A waveguide of width 3 with three bulges

x | 0 | 1 | 3 | 9 | 11 | 13 | 16 | 17
ceiling | 3 | 4 | 2 | 5 | 3 | 2 | 6 | 4
floor | 0 | −1 | 0 | 1 | 2 | 1 | 2 | 1

Two hard walls run straight between these heights, and level beyond them. Bound the eigenvalues λₙ of −∇² below the continuum.

Bounds are rounded outwards (lower ones down, upper ones up), and all levels with the potential V are rounded down. Gaps and percentages come from the printed numbers, and those over 300% keep two significant digits.

The continuum's edge is π²/9 = 1.096623. A cross-section of width w costs at least V = π²/w², so the lowest level of −f″ + Vf is a lower bound. Trial states f(x) times the local transverse ground state instead see W = V + (π²(a² + ab + b²)/3 + (a − b)²/4)/w², where a and b are the floor's and ceiling's slopes. So every level of −f″ + Wf is an upper bound (Born–Huang).

x | w | a, b | Ww²
0 to 1 | 3 to 5 | −1, 1 | 4π²/3 + 1 = 14.16
1 to 3 | 5 to 2 | 1/2, −1 | 5π²/4 + 9/16 = 12.90
3 to 9 | 2 to 4 | 1/6, 1/2 | 121π²/108 + 1/36 = 11.09
9 to 11 | 4 to 1 | 1/2, −1 | 5π²/4 + 9/16 = 12.90
11 to 13 | 1 | −1/2, −1/2 | 5π²/4 = 12.34
13 to 16 | 1 to 4 | 1/3, 4/3 | 16π²/9 + 1/4 = 17.80
16 to 17 | 4 to 3 | −1, −2 | 10π²/3 + 1/4 = 33.15

At the energy edge − κ², the solution that decays on the left starts with f′/f = κ. By Sturm, a level lies lower exactly if f has a node or ends with f′/f < −κ. In unit steps, integrate with each step's least V at κ = 0.53, and with its largest W at κ = 0. The integration carries unrounded values.

to x | w there | least V | f′/f | largest W | f′/f
1 | 5 | 0.395 | 0.023 | 1.573 | 0.413
2 | 7/2 | 0.395 | −0.456 | 1.053 | 0.260
3 | 2 | 0.806 | −0.859 | 3.225 | 1.353
4 | 7/3 | 1.813 | −0.288 | 2.771 | 1.298
5 | 8/3 | 1.388 | 0.258 | 2.036 | 1.011
6 | 3 | 1.097 | 0.417 | 1.559 | 0.752
7 | 10/3 | 0.888 | 0.347 | 1.232 | 0.512
8 | 11/3 | 0.734 | 0.194 | 0.998 | 0.268
9 | 4 | 0.617 | −0.016 | 0.825 | −0.025
10 | 5/2 | 0.617 | −0.233 | 2.064 | 0.731
11 | 1 | 1.579 | 0.469 | 12.900 | 3.431
12 | 1 | 9.870 | 2.998 | 12.337 | 3.353
13 | 1 | 9.870 | 3.009 | 12.337 | 3.353
14 | 2 | 2.467 | 1.367 | 17.796 | 4.1
15 | 3 | 1.097 | 0.721 | 4.449 | 1.867
16 | 4 | 0.617 | 0.287 | 1.977 | 1.039
17 | 3 | 0.617 | 0.056 | 3.683 | 1.581

The first ends above −0.53 with no node, so no level is below 0.8157. The second fails to show binding. These and finer steps give these levels, where with V only the first is a bound:

step | levels with V | with W
1 | 0.8209, 0.9470, 1.0022 | unbound
1/4 | 0.9429, 1.0306, 1.0776 | unbound
1/32 | 0.9859, 1.0604, 1.09286 | unbound

Cutting off a lead 1.5 widths down with a Robin wall of coefficient κ leaves a tail that costs at least its threshold minus κ². So λₙ is at least the smaller of that and the cut region's n-th level, which finite elements bound by Lehmann–Goerisch. The same functions, with tails that decay at the rate κ, give upper bounds. Binding is the edge minus the upper bound.

n | κ | lower | upper | binding/edge | gap/binding
1 | 0.161 | 1.07065 | 1.07068 | 2.37% | 0.12%

Neumann cuts at x = 0 and 17 leave level 2 at or above 1.162, so exactly one level lies below the edge. Of the binding energy of λ₁, in steps of 1/32, V gives 430%, and W gives nothing. The stepped V also has two spurious levels.